Charge transfer with three strictly correlated electrons on 10 sites of a square lattice

A finite lattice model has three electrons, at most two per site. The sites are A (0,0), B (0,1), C (1,1), D (1,2), E (3,0), F (4,0), G (3,1), H (4,1), J (3,2), K (4,2):

  A     E F
  B C   G H
    D   J K

The Coulomb pair energy 120/r is rounded to w = 120, 85, 60, 54, 42, 40, 38, 33, 30, 29, 27 at squared distances r² = 1, 2, 4, 5, 8, 9, 10, 13, 16, 17, 20. A pair on one site has w = 180. For 0 ≤ x ≤ 0.7 the mean occupations are ρ = A 0.3, B 0.7 − x, C 0.3, D 0.1 + x, E 0.2, F 0.2, G 0.25, H 0.75 − x, J x, K 0.2. A plan is a mixture of configurations (lists of occupied sites) with these means, and V(x) is the least mean repulsion of any plan.

The pair energies are
    A   B   C   D   E   F   G   H   J   K
A 180 120  85  54  40  30  38  29  33  27
B     180 120  85  38  29  40  30  38  29
C         180 120  54  38  60  40  54  38
D             180  42  33  54  38  60  40
E                 180 120 120  85  60  54
F                     180  85 120  54  60
G                         180 120 120  85
H                             180  85 120
J                                 180 120
K                                     180

Lower bounds. For a potential u on the sites, let c be the least of repulsion minus summed u over the 210 configurations. Averaging over a plan gives V(x) ≥ c + Σ u_i ρ_i(x), a line of slope u_D + u_J − u_B − u_H. Each u below is optimal at the stated x, and a configuration that attains c is in brackets.
1. At x = 0, u = (0, 32, 50, 17, 17, 18, 54, 54, 17, 18) has c = 154 − 104 = 50 (ACH) and Σuρ = 103.7 − 52x, so V ≥ 153.7 − 52x.
2. At x = 0.7, u = (0, 33, 87, 88, 15, 0, 68, 33, 69, 33) has c = 146 − 156 = −10 (ADG) and Σuρ = 109.35 + 91x, so V ≥ 99.35 + 91x.
3. Lines 1 and 2 cross at x ≈ 0.38, where u = (0, 32, 61, 53, 44, 25, 83, 58, 50, 29) has c = 146 − 136 = 10 (ADG) and Σuρ = 129.85 + 13x, so V ≥ 139.85 + 13x.
4. Lines 1 and 3 cross at x ≈ 0.21, where u = (0, 32, 58, 25, 25, 9, 59, 42, 25, 9) has c = 154 − 100 = 54 (ACH) and Σuρ = 97.15 − 24x, so V ≥ 151.15 − 24x.
5. Lines 2 and 3 cross at x ≈ 0.52, where u = (1, 34, 60, 60, 16, 0, 59, 33, 60, 34) has c = 146 − 120 = 26 (ADG) and Σuρ = 97.6 + 53x, so V ≥ 123.6 + 53x.
6. Lines 1 and 4 cross at x ≈ 0.09, where u = (0, 32, 57, 24, 24, 14, 57, 46, 24, 14) has c = 154 − 103 = 51 (ACH) and Σuρ = 101.05 − 30x, so V ≥ 152.05 − 30x.
7. Lines 3 and 4 cross at x ≈ 0.31, where u = (0, 32, 61, 47, 44, 25, 81, 58, 44, 25) has c = 121 − 105 = 16 (ADH) and Σuρ = 127.95 + x, so V ≥ 143.95 + x.
8. Lines 3 and 5 cross at x ≈ 0.41, where u = (1, 33, 59, 57, 16, 0, 58, 33, 57, 33) has c = 146 − 116 = 30 (ADG) and Σuρ = 95.85 + 48x, so V ≥ 125.85 + 48x.
9. Lines 2 and 5 cross at x ≈ 0.64, where u = (1, 34, 78, 78, 16, 0, 59, 33, 60, 34) has c = 146 − 138 = 8 (ADG) and Σuρ = 104.8 + 71x, so V ≥ 112.8 + 71x.
10. Lines 4 and 7 cross at x ≈ 0.29, where u = (0, 32, 61, 28, 25, 6, 62, 39, 25, 6) has c = 154 − 100 = 54 (ACH) and Σuρ = 95.65 − 18x, so V ≥ 149.65 − 18x.
11. Lines 3 and 7 cross at x ≈ 0.34, where u = (0, 32, 61, 49, 44, 25, 81, 56, 44, 25) has c = 146 − 130 = 16 (ADG) and Σuρ = 126.65 + 5x, so V ≥ 142.65 + 5x.
12. Lines 2 and 9 cross at x ≈ 0.67, where u = (0, 33, 78, 79, 15, 0, 59, 33, 60, 33) has c = 146 − 138 = 8 (ADG) and Σuρ = 103.5 + 73x, so V ≥ 111.5 + 73x.

Upper bounds. At both ends, and wherever the highest line changes, a plan attains it:
x = 0: 0.3 ACH + 0.2 BEH + 0.15 BFK + 0.15 BGH + 0.1 BDH + 0.05 BFG + 0.05 BGK costs 0.3·154 + 0.2·153 + 0.15·118 + 0.15·190 + 0.1·153 + 0.05·154 + 0.05·154 = 153.7.
Lines 1 and 6, x = 1.65/22 = 0.075: 0.225 ACH + 0.2 BEH + 0.125 BFG + 0.125 BGK + 0.1 BDH + 0.075 ADH + 0.075 BHJ + 0.075 CFK costs 0.225·154 + 0.2·153 + 0.125·154 + 0.125·154 + 0.1·153 + 0.075·121 + 0.075·153 + 0.075·136 = 149.8.
Lines 6 and 4, x = 0.9/6 = 0.15: 0.2 BFG + 0.15 ACH + 0.15 ADH + 0.15 BHJ + 0.15 CEK + 0.1 BDH + 0.05 BEH + 0.05 BGK costs 0.2·154 + 0.15·154 + 0.15·121 + 0.15·153 + 0.15·146 + 0.1·153 + 0.05·153 + 0.05·154 = 147.55.
Lines 4 and 10, x = 1.5/6 = 0.25: 0.25 ADH + 0.2 BGK + 0.15 CFJ + 0.1 BDH + 0.1 BEJ + 0.1 CEH + 0.05 ACH + 0.05 BFG costs 0.25·121 + 0.2·154 + 0.15·146 + 0.1·153 + 0.1·136 + 0.1·179 + 0.05·154 + 0.05·154 = 145.15.
Lines 10 and 7, x = 5.7/19 = 0.3: 0.3 ADH + 0.15 BEJ + 0.15 BGK + 0.1 BDH + 0.1 CFG + 0.1 CFJ + 0.05 CEK + 0.05 CHJ costs 0.3·121 + 0.15·136 + 0.15·154 + 0.1·153 + 0.1·183 + 0.1·146 + 0.05·146 + 0.05·179 = 144.25.
Lines 7 and 11, x = 1.3/4 = 0.325: 0.3 ADH + 0.175 BEJ + 0.15 CFJ + 0.1 BDH + 0.1 BGK + 0.1 CGK + 0.05 CFG + 0.025 DEH costs 0.3·121 + 0.175·136 + 0.15·146 + 0.1·153 + 0.1·154 + 0.1·183 + 0.05·183 + 0.025·165 = 144.275.
Lines 11 and 3, x = 2.8/8 = 0.35: 0.25 ADH + 0.2 CFJ + 0.15 BEJ + 0.1 BDH + 0.1 BGK + 0.1 CGK + 0.05 ADG + 0.05 DEH costs 0.25·121 + 0.2·146 + 0.15·136 + 0.1·153 + 0.1·154 + 0.1·183 + 0.05·146 + 0.05·165 = 144.4.
Lines 3 and 8, x = 14/35 = 0.4: 0.2 CFJ + 0.15 ADG + 0.15 ADH + 0.1 BDH + 0.1 BEJ + 0.1 BGK + 0.1 CHJ + 0.1 DEK costs 0.2·146 + 0.15·146 + 0.15·121 + 0.1·153 + 0.1·136 + 0.1·154 + 0.1·179 + 0.1·136 = 145.05.
Lines 8 and 5, x = 2.25/5 = 0.45: 0.25 ADG + 0.2 CFJ + 0.15 DEK + 0.1 BDH + 0.1 BHJ + 0.1 CHJ + 0.05 ADK + 0.05 BEJ costs 0.25·146 + 0.2·146 + 0.15·136 + 0.1·153 + 0.1·153 + 0.1·179 + 0.05·121 + 0.05·136 = 147.45.
Lines 5 and 9, x = 10.8/18 = 0.6: 0.2 CFJ + 0.15 ADG + 0.15 ADJ + 0.15 DEJ + 0.1 CHJ + 0.1 DGK + 0.05 BDH + 0.05 BDK + 0.05 DEK costs 0.2·146 + 0.15·146 + 0.15·147 + 0.15·162 + 0.1·179 + 0.1·179 + 0.05·153 + 0.05·154 + 0.05·136 = 155.4.
Lines 9 and 12, x = 1.3/2 = 0.65: 0.2 ADJ + 0.2 CFJ + 0.2 DEJ + 0.15 DGK + 0.1 ADG + 0.05 BDH + 0.05 CDK + 0.05 CHJ costs 0.2·147 + 0.2·146 + 0.2·162 + 0.15·179 + 0.1·146 + 0.05·153 + 0.05·198 + 0.05·179 = 158.95.
Lines 12 and 2, x = 12.15/18 = 0.675: 0.25 ADJ + 0.2 CFJ + 0.2 DEJ + 0.175 DGK + 0.05 ADG + 0.05 CDH + 0.025 BDG + 0.025 CDK + 0.025 CHJ costs 0.25·147 + 0.2·146 + 0.2·162 + 0.175·179 + 0.05·146 + 0.05·198 + 0.025·179 + 0.025·198 + 0.025·179 = 160.775.
x = 0.7: 0.25 ADJ + 0.2 CFJ + 0.2 DEJ + 0.2 DGK + 0.05 ADG + 0.05 CDH + 0.05 CDJ costs 0.25·147 + 0.2·146 + 0.2·162 + 0.2·179 + 0.05·146 + 0.05·198 + 0.05·234 = 163.05.
Mixing neighbouring plans attains it in between, so V is exact throughout. Its greatest sag below its end-to-end chord is 13.99, and relative to that the largest gap was 78% with 2 lines, 32% with 3 or 4, 4.9% with 5 to 8, 1.6% with 9, 0.48% with 10 and 0.32% with 11.

At a kink two potentials are optimal, so their difference stops a combination of counts n from fluctuating:
x | slope | in every optimal plan
0.075 | −52 → −30 | 15n(H) + 11n(FK) + 7n(AB) + 4n(G) = 22, and also n(ABFHK) = 2
0.15 | −30 → −24 | n(G) − n(AB) − 5n(H) − 6n(FK) = −6, and also n(FHK) = 1
0.25 | −24 → −18 | n(CDG) − n(FHK) = 0
0.3 | −18 → 1 | n(ABC) = 1
0.325 | 1 → 5 | n(D) − n(H) = 0
0.35 | 5 → 13 | 3n(J) + 2n(DK) + n(GH) = 3, and also n(DJK) = 1
0.4 | 13 → 48 | 32n(J) + 29n(DK) + 26n(AB) + 23n(C) − 3n(E) = 55, and also n(EFGH) = 1
0.45 | 48 → 53 | 3n(DJ) + n(BCGK) = 4
0.6 | 53 → 71 | n(CD) = 1
0.65 | 71 → 73 | n(D) − n(ABEK) = 0
0.675 | 73 → 91 | n(CDGJ) = 2
For any bias b between 13 and 48, V(x) − bx is least at x = 0.4.